The N–O spin correlation in nitric oxide from energy bounds alone

Nitric oxide, NO, has a bond of 1.14 Å, with z pointing from N to O. Ĥ is the Coulomb Hamiltonian of 11 electrons (4 more are frozen) in 8 orbitals: 3σ² 4σ² 1π⁴ 5σ² 2π¹ of Hartree–Fock (ROHF) in cc-pVTZ, and the 2 virtual combinations closest to the STO-3G space. Its rounded integrals define a finite-basis problem, not the continuum one. Energies are in mEh, with totals counted from E(ROHF) = −129.291 Eh. The spin-averaged Fock levels are 3σ −1604 (61% on O), 4σ −923 (62% on O), 1π −698/−655, 5σ −680 (68% on N), 2π −115/177 and 6σ 867 (55% on N). Percentages are uncertified weights of orbitals on atoms and, below, of vectors in excitations i → a of the ROHF determinant (only the largest are listed).

ψ is the lowest of 252 ²B₁ states (in C₂v), and A is the N–O spin correlation, the scalar product of the valence spins on the two atoms. Operators are projected on these states. Atomic orbitals are the valence STO-3G functions, projected on the active orbitals and Löwdin-orthogonalized. Enclose ⟨A⟩ in ψ from the concavity of the lowest energy of Ĥ + λA, using a sharp floor under the second level and these trial states, found anew at each λ in fixed orbitals: Ritz vectors in the Hartree–Fock determinant's Krylov spaces. Bounds are rounded outwards. Widths are taken from the printed bounds; other table entries, intermediate steps and diagnostics use unrounded values.

As exceptions, the worked example's bounds on ⟨A⟩, its δ, each λ* and ratios quoted in the text come from the printed numbers. The Ritz bound U is rounded up, and Temple's L down.

The ROHF value is −0.715. A's spectrum lies between A₋ = −2.5 and A₊ = 0. With ψ as a trial state, the lowest ²B₁ level of Ĥ + λ(A + 0.72) obeys E₀(λ) ≤ E₀(0) + λ(⟨A⟩ + 0.72). So ⟨A⟩ is enclosed by a Ritz bound U ≥ E₀(0) and Temple's L = E − σ²/(β − E) ≤ E₀(±λ), where E and σ are a trial state's mean energy and spread. β is the second level (at λ = 0, 95% 1π → 2π) rounded down, and is proved by an untimed Cholesky factorization after lifting the lowest state. λ is in mEh.

Krylov 6 (6 functions) has U = −108.76. At λ = 50, L = −119.880 − 25.773²/(193 + 119.880) ≈ −122.01, so ⟨A⟩ ≥ −0.72 + (−122.01 + 108.76)/50 ≈ −0.99. At λ = −50, L = −101.068 − 20.368²/(221 + 101.068) ≈ −102.36, so ⟨A⟩ ≤ −0.72 + (−108.76 + 102.36)/50 ≈ −0.84.
λ | E | σ | β | L | ⟨A⟩
−200 | −96.02 | 33.4 | 197 | −99.82 | ≤ −0.76
−100 | −96.54 | 23.2 | 226 | −98.22 | ≤ −0.82
−50 | −101.07 | 20.4 | 221 | −102.36 | ≤ −0.84
−20 | −105.29 | 20.4 | 214 | −106.60 | ≤ −0.82
−10 | −106.96 | 20.8 | 212 | −108.32 | ≤ −0.76
0 | −108.76 | 21.3 | 209 | −110.20 | –
10 | −110.70 | 22.0 | 206 | −112.23 | ≥ −1.07
20 | −112.78 | 22.7 | 203 | −114.43 | ≥ −1.01
50 | −119.88 | 25.8 | 193 | −122.01 | ≥ −0.99
100 | −134.69 | 32.4 | 174 | −138.09 | ≥ −1.02
200 | −176.19 | 47.7 | 128 | −183.66 | ≥ −1.10

Summed over excited states, the uncertified curvature −E₀″(0) is χ = 2×0.230²/318 (95% 1π → 2π) + 2×0.179²/575 (80% 1π → 2π) + 2×0.388²/795 (88% 1π² → 2π²) + 2×0.238²/993 (63% 1π² → 2π²) + … ≈ 0.00145. If the uncertainty δ = U − L(0) = 1.44 and χ stayed constant, ±λ would give a width of 2δ/λ + χλ, which is least, 0.13, at λ* = √(2.88/0.00145) ≈ 45. Of the actual 0.15, rounding aside, about 53% comes from curvature, 37% from the errors of L and the rest from the error of U. Upper bounds E cannot replace L: doing so at λ = ±1 would claim [−0.90788, −0.90651], and miss the true −0.90872.

For each trial space, trying round λ in a range set by λ*, the excitation gap and A's spread, and with the width in units of 0.194, the distance from ROHF's −0.715 to the uncertified true −0.909:
trial | dimension | ms each | δ | λ* | best λ tried | lower | upper | width
ROHF | 1 | <0.1 | 1100 | 1200 | ±200 | A₋ | A₊ | 13
Krylov 2 | 2 | 0.2 | 130 | 420 | 200, −500 | −2.4 | −0.2 | 11
Krylov 4 | 4 | 0.3 | 12 | 130 | ±100 | −1.20 | −0.74 | 2.4
Krylov 6 | 6 | 0.3 | 1.4 | 45 | ±50 | −0.99 | −0.84 | 0.77
Krylov 8 | 8 | 0.5 | 0.32 | 21 | ±20 | −0.942 | −0.878 | 0.33
Krylov 12 | 12 | 0.7 | 0.0094 | 3.6 | ±5 | −0.915 | −0.903 | 0.062
Krylov 16 | 16 | 0.9 | 7.2×10⁻⁵ | 0.32 | ±0.2 | −0.9093 | −0.9082 | 0.0057

From Krylov 6 to Krylov 16, δ shrinks 19000-fold and the width 140-fold. The ROHF value, −0.71506, is first excluded by Krylov 4, and Krylov 16 proves that correlation in this space lowers ⟨A⟩ by 0.1931 to 0.1943. ⟨A⟩ is negative, as Krylov 2 is the first to prove.

Varying N–O, with new orbitals but λ kept near its best value above, Krylov 16 gives:
N–O | ROHF value | β − U | δ | λ | lower | upper
1.00 Å | −0.72 | 440 | 1.1×10⁻⁵ | ±0.2 | −0.86779 | −0.86747
1.14 Å | −0.72 | 318 | 7.2×10⁻⁵ | ±0.2 | −0.9093 | −0.9082
1.30 Å | −0.72 | 221 | 0.0011 | ±1 | −0.9811 | −0.9764
1.50 Å | −0.71 | 143 | 0.017 | ±2 | −1.148 | −1.120
1.80 Å | −0.32 | 83 | 3.1 | ±2 | −3.2 | 0.0

So ⟨A⟩ falls at each step up to 1.50 Å.